The order of the low levels of He₂H₃⁵⁺ (line, R = 1.5 bohr)

Two electrons move in the continuum around fixed nuclei: H(1), He(1), He(2), H(2) and H(3) lie on a line in that order, with spacing R, where R = 1.5. In atomic units Ĥ = h₁ + h₂ + 1/r₁₂, with h = −∇²/2 − 1/r_H(1) − 2/r_He(1) − 2/r_He(2) − 1/r_H(2) − 1/r_H(3). Energies omit the nuclear repulsion, 1/1.5 + 2·2/1.5 + 4/1.5 + 3·2/3 + 1/4.5 + 2/4.5 + 1/6 ≈ 8.833. The point group is C∞v, of whose rotations about the z axis only multiples of 45° are used to sort the states. Levels are numbered 1¹Σ⁺, 2¹Σ⁺, … in each sector. How much of their order can be proved?

Bounds are rounded outwards (lower ones down, upper ones up). Gaps come from the printed numbers.

The states of h below −1.25 are counted by the eigenvalues above 1 of its Birman–Schwinger kernel. Expanding that in 1925 Sturmians, with a bound on the rest, shows that eigenvalue number 24 is at most 0.978, so there are only 23: 9×σ + 5×π + 2×δ. Gaussian orbitals |i⟩ approximate those, and 5×σ + δ + 3×π more allow for correlation. Bounds on their residuals prove h ≥ Σ eᵢ|i⟩⟨i| − 1.25(1 − P), where P projects on all 36. These are the main ones used below, with their radius about the centre of charge, their mean inverse distance from each kind of centre (which shows where they sit) and their e:

orbital | √⟨r²⟩ | ⟨1/r_H(1)⟩ | ⟨1/r_He(1)⟩ | ⟨1/r_He(2)⟩ | ⟨1/r_H(2)⟩ | ⟨1/r_H(3)⟩ | e
1σ | 1.08 | 0.46 | 1.28 | 1.50 | 0.51 | 0.28 | −4.883
2σ | 1.38 | 0.55 | 1.47 | 1.26 | 0.54 | 0.29 | −4.150
3σ | 2.15 | 0.32 | 0.43 | 0.70 | 1.21 | 0.66 | −2.979
1π | 1.73 | 0.39 | 0.66 | 0.71 | 0.44 | 0.28 | −2.627
4σ | 2.8 | 1.13 | 0.74 | 0.48 | 0.35 | 0.30 | −2.508

Without repulsion a configuration has its bare energy, the sum of its e. A state with an electron outside P is only known to lie above −4.883 − 1.25 = −6.133, a ceiling on every bound from these orbitals. Bazley's projection restores part of the repulsion: by Cauchy–Schwarz, 1/r₁₂ is at least the operator that is (Q r₁₂ Q)⁻¹ on a set Q of configurations and 0 elsewhere, so that replacement lowers every level. Here Q holds all 1296 products, and the true Ĥ in the same space gives upper bounds (68 s). Each gap is relative to the level's distance below the one-electron ion at −4.881.

level | leading configuration (uncertified) | its bare energy | lower | upper | gap
1¹Σ⁺ | (1σ)² 93% | −4.883 − 4.883 = −9.766 | −8.878 | −8.835 | 1.1%
1³Σ⁺ | 1σ 2σ 99% | −4.883 − 4.150 = −9.033 | −8.444 | −8.430 | 0.39%
2¹Σ⁺ | 1σ 2σ 89% | −4.883 − 4.150 = −9.033 | −7.970 | −7.890 | 2.7%
3¹Σ⁺ | (2σ)² 66% | −4.150 − 4.150 = −8.300 | −7.482 | −7.421 | 2.4%
2³Σ⁺ | 1σ 3σ 96% | −4.883 − 2.979 = −7.862 | −7.419 | −7.407 | 0.48%
4¹Σ⁺ | 1σ 3σ 66% | −4.883 − 2.979 = −7.862 | −7.329 | −7.284 | 1.9%
3³Σ⁺ | 1σ 4σ 95% | −4.883 − 2.508 = −7.391 | −6.948 | −6.935 | 0.63%
1³Π | 1σ 1π 97% | −4.883 − 2.627 = −7.510 | −6.943 | −6.932 | 0.54%
5¹Σ⁺ | 1σ 4σ 86% | −4.883 − 2.508 = −7.391 | −6.895 | −6.863 | 1.6%
1¹Π | 1σ 1π 93% | −4.883 − 2.627 = −7.510 | −6.865 | −6.841 | 1.2%
4³Σ⁺ | 2σ 3σ 92% | −4.150 − 2.979 = −7.129 | −6.693 | −6.680 | 0.72%

The same calculation puts every other level at −6.627 or above, so exactly 5·1 + 1·2 + 4·3 + 1·6 = 25 states lie lower, counting each level's spin and spatial degeneracy. The proved order is 1¹Σ⁺ < 1³Σ⁺ < 2¹Σ⁺ < 3¹Σ⁺ < 2³Σ⁺ < 4¹Σ⁺ < {3³Σ⁺, 1³Π} < {5¹Σ⁺, 1¹Π} < 4³Σ⁺, with overlapping enclosures in braces. Repulsion puts 3³Σ⁺ below 1¹Π, although 1σ 4σ starts 0.119 above 1σ 1π.

Separate Temple–Lehmann bounds with correlated Gaussians narrow 1¹Σ⁺ to [−8.839145, −8.838986], 1³Σ⁺ to [−8.431272, −8.431154], 2¹Σ⁺ to [−7.9015, −7.8987], 3¹Σ⁺ to [−7.4342, −7.4272], 4¹Σ⁺ to [−7.304, −7.290] and 1³Π to [−6.93463, −6.93336]. That sharpens the order to 1¹Σ⁺ < 1³Σ⁺ < 2¹Σ⁺ < 3¹Σ⁺ < 2³Σ⁺ < 4¹Σ⁺ < 3³Σ⁺ < 1³Π < {5¹Σ⁺, 1¹Π} < 4³Σ⁺.

Where one configuration makes up at least half of both a triplet and a singlet of the same symmetry, the best of these enclosures test Hund's rule. The means are those of the pure configuration in each spin:

configuration | levels | ⟨r₁₂⟩ | ⟨1/r₁₂⟩ | singlet − triplet | lower level
1σ 2σ | 1³Σ⁺, 2¹Σ⁺ | 1.84, 1.06 | 0.617, 1.29 | [0.529654, 0.532572] | triplet
1σ 3σ | 2³Σ⁺, 4¹Σ⁺ | 2.46, 2.39 | 0.483, 0.587 | [0.103, 0.129] | triplet
1σ 4σ | 3³Σ⁺, 5¹Σ⁺ | 2.51, 2.47 | 0.479, 0.574 | [0.040, 0.085] | triplet
1σ 1π | 1³Π, 1¹Π | 1.92, 1.72 | 0.608, 0.748 | [0.06836, 0.09363] | triplet